Enclosing the natural occupation numbers of SiCl₂

SiCl₂ lies in the yz plane, with z pointing from Si along the bisector of its two equal bonds. It has Si–Cl = 2.11 Å and ∠ClSiCl = 102°. Ĥ is the Coulomb Hamiltonian of 16 electrons (32 more are frozen) in 11 orbitals: 6b₂² 9a₁² 7b₂² 10a₁² 3b₁² 2a₂² 8b₂² 11a₁² of Hartree–Fock (RHF) in cc-pVDZ, and the 3 virtual combinations closest to the STO-3G space. Its rounded integrals define a finite-basis problem, not the continuum one. Energies are in mEh, with totals counted from E(RHF) = −1208.007 Eh. The Fock levels are 6b₂ −1091 (95% on Cl), 9a₁ −674 (55% on Cl), 7b₂ −547 (82% on Cl), 10a₁ −514 (88% on Cl), 3b₁ −502 (90% on Cl), 2a₂ −471 (100% on Cl), 8b₂ −457 (100% on Cl), 11a₁ −380 (62% on Si), 4b₁ 90 (90% on Si), 12a₁ 266 (70% on Si) and 9b₂ 268 (77% on Si). Percentages are uncertified weights of orbitals on sets of like atoms and, below, of vectors in excitations i → a of the RHF determinant (only the largest are listed).

ψ is the lowest of 2351 ¹A₁ states (in C₂v), and n₁ ≥ … ≥ n₁₁ are the eigenvalues of its spin-summed one-electron density matrix. Given sharp floors L under its energy and β under the next level, bound them from the energies E and occupations of trial states φ: configuration interaction truncated by excitation rank. Bounds are rounded outwards. Widths are taken from the printed bounds; other table entries, intermediate steps and diagnostics use unrounded values.

As an exception, sums of occupations come from their rounded bounds. The margin (±) from Weyl's inequality is rounded up.

The second ¹A₁ level (79% 3b₁ → 4b₁), rounded down, is β = 283. A verified Cholesky factorization of Ĥ − β plus a rank-one term proves that only ψ lies below it (this step needs the whole matrix, and is not timed below). A converged Temple bound gives L ≈ −39.78847. By Eckart, the angle between φ and ψ has sin²θ ≤ (E − L)/(β − L). Half of any orbital's occupation is a probability, sin²α, and no measurement separates two states by more than their angle, so α moves by at most θ. By min–max this holds for each n_k.

CISD lies 1.8485 above L, so θ ≤ arcsin √(1.8485/322.788) ≈ 0.07575. Its n₉ = 0.0391 has α = 0.1402, so ψ's lies between 2 sin²(0.1402 − θ) and 2 sin²(0.1402 + θ), in [0.008, 0.092]. Its n₈ = 1.9558 has α = 1.4216, so ψ's lies between 2 sin²(1.4216 − θ) and 2 sin²(1.4216 + θ), in [1.900, 1.990]. Weyl's inequality with the trace distance gives only n₉ = 0.0391 ± 0.152, which does not even prove it positive. The last column divides by the uncertified true n₉ = 0.0437.
φ | dimension | ms to find φ | E − L | θ ≤ | true θ (uncertified) | n₈ of φ | of ψ | n₉ of φ | of ψ | width/n₉
RHF | 1 | <0.1 | 39.8 | 0.359 | 0.21 | 2 | [1.753, 2] | 0 | [0, 0.247] | 5.7
CISD | 94 | 1 | 1.85 | 0.0758 | 0.034 | 1.9558 | [1.900, 1.990] | 0.0391 | [0.008, 0.092] | 1.9
CISDT | 445 | 28 | 0.650 | 0.0450 | 0.019 | 1.9551 | [1.924, 1.978] | 0.0415 | [0.019, 0.071] | 1.2
CISDTQ | 1269 | 380 | 0.0210 | 0.00807 | 0.0027 | 1.9528 | [1.9477, 1.9576] | 0.0436 | [0.0390, 0.0485] | 0.22
CISDTQ5 | 2031 | 1800 | 0.00133 | 0.00203 | 0.00064 | 1.9527 | [1.9515, 1.9540] | 0.0437 | [0.0425, 0.0449] | 0.055

With CISDTQ5's θ ≤ 0.00203:
occupation | φ's natural orbital | in φ | α | in ψ
n₁ | 93% 6b₂ | 1.9998 | 1.5613 | [1.99973, 1.99989]
n₂ | 91% 10a₁ | 1.9988 | 1.5458 | [1.99854, 1.99895]
n₃ | 92% 8b₂ | 1.9983 | 1.5413 | [1.99800, 1.99849]
n₄ | 100% 2a₂ | 1.9959 | 1.5254 | [1.99551, 1.99625]
n₅ | 100% 3b₁ | 1.9927 | 1.5105 | [1.99223, 1.99322]
n₆ | 83% 9a₁ | 1.9892 | 1.4971 | [1.9885, 1.9898]
n₇ | 87% 7b₂ | 1.9867 | 1.4891 | [1.9860, 1.9874]
n₈ | 78% 11a₁ | 1.9527 | 1.4165 | [1.9515, 1.9540]
n₉ | 100% 4b₁ | 0.0437 | 0.1484 | [0.0425, 0.0449]
n₁₀ | 100% 9b₂ | 0.0229 | 0.1072 | [0.0220, 0.0238]
n₁₁ | 100% 12a₁ | 0.0193 | 0.0985 | [0.0185, 0.0202]

The weak occupations, from n₉ on, add up to [0.0830, 0.0889], while 16 less the others gives [0.0820, 0.0900]. Between 0.02 and 1.98, a common rule for choosing active orbitals, lie n₈ to n₁₀, and n₁₁ remains undecided. Lowering L by 0.1 would widen n₉ to [0.033, 0.055], by 1 to [0.017, 0.083] and by 10 to [0, 0.202].

Varying ∠ClSiCl, with new orbitals, CISDTQ5 gives:
∠ClSiCl | E − L | β − L | θ ≤ | n₈ of φ | of ψ | n₉ of φ | of ψ
90° | 0.00131 | 322 | 0.00202 | 1.9545 (11a₁) | [1.9533, 1.9558] | 0.0413 (4b₁) | [0.0401, 0.0425]
102° | 0.00133 | 323 | 0.00203 | 1.9527 (11a₁) | [1.9515, 1.9540] | 0.0437 (4b₁) | [0.0425, 0.0449]
120° | 0.00147 | 301 | 0.00221 | 1.9473 (11a₁) | [1.9458, 1.9487] | 0.0496 (4b₁) | [0.0481, 0.0510]
140° | 0.00165 | 230 | 0.00269 | 1.9331 (11a₁) | [1.9312, 1.9351] | 0.0607 (4b₁) | [0.0588, 0.0626]
160° | 0.00146 | 178 | 0.00287 | 1.8960 (11a₁) | [1.8934, 1.8986] | 0.0757 (4b₁) | [0.0734, 0.0779]